Weighted clusters for the spin-1/2 Heisenberg model in a field on the Shastry–Sutherland lattice, J = (1, 0.4), h = 1

Spins 1/2 sit on the infinite Shastry–Sutherland lattice (a square lattice with orthogonal diagonal dimers, equivalent to the tiling 3².4.3.4). Its 2D cell has four sites (A1 to A4), and A2(−1,0) is A2 shifted by (−1,0) cells. Each cell's ten bonds form two symmetry classes:
class 1, J₁ = 1: A1–A2, A1–A2(−1,0), A1–A3, A1–A3(0,1), A2–A4, A2–A4(0,1), A3–A4, A3–A4(−1,0) (making a connected net)
class 2, J₂ = 0.4: A1–A4(−1,1), A2–A3 (making dimers)
H = Σ J Sᵢ·Sⱼ − h Σ Sᶻᵢ counts each bond once, with h = 1 and ħ = 1. Bound the ground-state energy per site, e.

Bounds are rounded outwards (lower ones down, upper ones up), and a tiny safety margin can shift even round values. Unless stated otherwise, gaps and percentages come from the printed numbers.

Let c₁, c₂ be the means of ⟨S·S⟩ over each class and m that of ⟨Sᶻ⟩ over the sites. Then e = 2c₁ + 0.2 c₂ − m. Let each bond take the field (5/22)|J| from each end. One bond splits by its total Sᶻ, with levels −0.75, 0.25, 1/44, 21/44 in class 1; −0.3, 0.1, 1/110, 21/110 in class 2. Term by term, e ≥ −2 × 0.75 − (1/2) × 0.3 = −1.6500.

Any state bounds e from above. These repeat a unit along the given cell vectors, perhaps with commuting or disjoint gates on top, so that interval arithmetic can evaluate them on the infinite lattice.
optimized unit | repeated by | e ≤
four unentangled spins | (1,0) (0,1) | −0.5125 + 10⁻⁶
four spins with 10 commuting gates exp(−iθSᶻSᶻ), one a bond, in local axes | (1,0) (0,1) | −0.6411
one 16-site cluster | (2,0) (1,−2) | −0.6292
one 16-site cluster joined by three 4-site gates | (2,0) (0,2) | −0.6642

For Anderson's cluster bound, spread one cell's total couplings, 8 for c₁, 0.8 for c₂ and −4 for m, over the matching terms in a cluster, to make an operator W. Averaged over its symmetry copies, ⟨W⟩ = 4e in the ground state, so e ≥ λ/4 for its lowest eigenvalue λ. The weights can be tuned, and other terms added with weights that cancel over equivalent places, since neither changes that average. These are six of 50 clusters tried with tuned weights, each the best trade-off of bound and simplicity in its size range, except V, picked as a weaker contrast:
I, A1 with four of its five neighbours: A1, A2, A3, A2(−1,0), A3(0,1)
II, A1 with its five neighbours and one further site: A1, A4(−1,1), A2, A3, A4, A2(−1,0), A3(0,1)
III, a class-1 bond with its seven neighbours: A1, A2, A3, A4(0,1), A3(0,1), A4, A4(−1,1), A1(1,0), A2(−1,0)
IV, a class-2 bond with its six neighbours and four further sites: A1, A4(−1,1), A2(−1,0), A3(0,1), A2, A3, A2(−1,1), A3(−1,1), A1(−1,0), A1(0,1), A4(−1,0), A4(0,1)
V, a triangle with seven of its eight neighbours and two further sites: A1, A2, A3, A4(−1,1), A2(−1,0), A3(0,1), A4(−1,0), A4(0,1), A1(1,0), A1(0,−1), A2(−1,−1), A3(1,1)
VI, a class-2 bond with its six neighbours and six further sites: A1, A4(−1,1), A2(−1,0), A3(0,1), A2, A3, A2(−1,1), A3(−1,1), A4, A1(−1,1), A1(−1,0), A1(0,1), A4(−1,0), A4(0,1)

The table has certified lower bounds on e, with the number of free weights in brackets. The gap is from a row's best bound to the best trial state's energy, relative to that energy's magnitude, 0.6642.
cluster | sites | bonds by class | equal weights | tuned weights | added pair terms | added three-site terms | gap | seconds
I | 5 | 4+1 | −1.0001 | −0.7501 (3) | −0.7501 (5) | none free | 13% | 0.2
II | 7 | 8+2 | −0.8720 | −0.7450 (8) | −0.7369 (18) | −0.7319 (32) | 10% | 0.8
III | 9 | 11+3 | −0.8182 | −0.7299 (20) | −0.7135 (72) | not run | 7.4% | 2
IV | 12 | 16+3 | −0.7848 | −0.7117 (7) | −0.7009 (27) | −0.6951 (96) | 4.7% | 23
V | 12 | 16+4 | −0.7817 | −0.7314 (15) | −0.7112 (57) | not run | 7.1% | 10
VI | 14 | 20+3 | −0.7872 | −0.7063 (9) | −0.6958 (37) | not run | 4.8% | 14
On IV, tuned weights close 61% of the gap from −0.7848, added pair terms 9.0% and added three-site terms 4.8%.

Number the sites of VI from 1 to 14. Each row's terms share its weight evenly.
for | terms | equal weight | mean in a ground state of that W | tuned weight
c₁ | 1–3, 1–4, 2–3, 2–4 | 1.6 | −0.305 | 3.74
c₁ | 1–5, 1–6, 2–7, 2–8 | 1.6 | −0.351 | 2.13
c₁ | 3–11, 3–13, 4–12, 4–14 | 1.6 | −0.375 | 1.63
c₁ | 5–9, 6–9, 7–10, 8–10 | 1.6 | −0.404 | 0.27
c₁ | 5–14, 6–13, 7–12, 8–11 | 1.6 | −0.441 | 0.23
c₂ | 1–2 | 4/15 | 0.159 | 0.21
c₂ | 5–6, 7–8 | 8/15 | 0.178 | 0.59
m | 1, 2 | −4/7 | 0.240 | −1.53
m | 3, 4 | −4/7 | −0.214 | −1.38
m | 5, 6, 7, 8 | −8/7 | −0.186 | −0.62
m | 9, 10 | −4/7 | 0.280 | −0.07
m | 11, 12, 13, 14 | −8/7 | 0.284 | −0.4
Equal weights let m be −0.214 on site 3 but 0.284 on the equivalent site 11. Tuning gives these two terms the weights −0.69 and −0.10, and both means become 0.077 in a mixture of the tuned W's lowest states. For total Sᶻ = −1, 0, 1, 2, 3, W's lowest levels are −2.7538, −2.8012, −2.8251, −2.8104, −2.8212, and no other sector goes below the least of them. With these rounded weights, interval Cholesky factorization proves W ≥ −2.8252, so e ≥ −0.7063.

That optimum still tells apart operators that the lattice makes equivalent. Added terms equalize the sets (a), (b) and (c) in turn, each the best of up to four tried, using five of the 28 further free weights.
set | added terms | mean just before its turn | weight
(a) | SˣSˣ + SʸSʸ on 1–11, 1–12, 2–13, 2–14 | 0.170 | −0.082
(a) | SˣSˣ + SʸSʸ on 3–5, 3–7, 4–6, 4–8 | 0.159 | −0.25
(a) | SˣSˣ + SʸSʸ on 9–13, 9–14, 10–11, 10–12 | 0.224 | 0.332
(b) | SˣSˣ + SʸSʸ on 3–9, 3–10, 4–9, 4–10 | −0.143 | 0.414
(b) | SˣSˣ + SʸSʸ on 3–12, 3–14, 4–11, 4–13 | −0.176 | −0.057
(b) | SˣSˣ + SʸSʸ on 5–12, 6–11, 7–14, 8–13 | −0.198 | −0.357
(c) | SˣSˣ + SʸSʸ on 1–7, 1–8, 2–5, 2–6 | −0.144 | 0.284
(c) | SˣSˣ + SʸSʸ on 5–13, 6–14, 7–11, 8–12 | −0.187 | −0.284
The twelve earlier weights are now 3.892, 1.786, 1.966, 0.22, 0.136, 0.385, 0.415, −1.49, −1.535, −0.52, −0.074, −0.381. With this rounding, W ≥ −2.7917, so e ≥ −0.6980, a gain of 0.0083. With unrounded weights, the three steps bring 40%, 41% and 19% of the gain. The table's −0.6958 comes from a separate certificate, with all 37 free weights tuned to seven decimals.

The best lower bound is the table's entry for IV with added three-site terms, whose certificate isn't printed. So −0.6951 ≤ e ≤ −0.6642, which is 0.1517 to 0.1826 below the unentangled state's −0.5125. Diagonalizing 16 sites with periods (2,0) (0,2) gives an uncertified −0.6854.
uncertified mean | optimum of cluster IV | best trial state | difference × coefficient in e
c₁ | −0.3270 | −0.3089 | 0.0362
c₂ | 0.2082 | 0.2006 | −0.0015
m | 0.0827 | 0.0865 | −0.0038
The last column adds up to 0.0309, which is cluster IV's gap.

Retuning cluster IV, without added terms, at other values of h gives these bounds, beside its uncertified means:
h | e ≥ | c₁ | c₂ | m
0.25 | −0.6769 | −0.36 | 0.20 | 0.01
0.5 | −0.6821 | −0.35 | 0.20 | 0.03
0.75 | −0.6933 | −0.34 | 0.20 | 0.06
1.25 | −0.7338 | −0.33 | 0.19 | 0.10
1.5 | −0.7618 | −0.30 | 0.20 | 0.13
2 | −0.8402 | −0.27 | 0.20 | 0.17
Used as a trial state at another h, the original ground state has energy e + (−m)(h − 1), which can't be below that row's bound. Since e ≤ −0.6642, h = 2 gives m ≤ (−0.8402 + 0.6642)/(−1) ≤ 0.176 and h = 0.25 gives m ≥ (−0.6769 + 0.6642)/0.75 ≥ −0.017.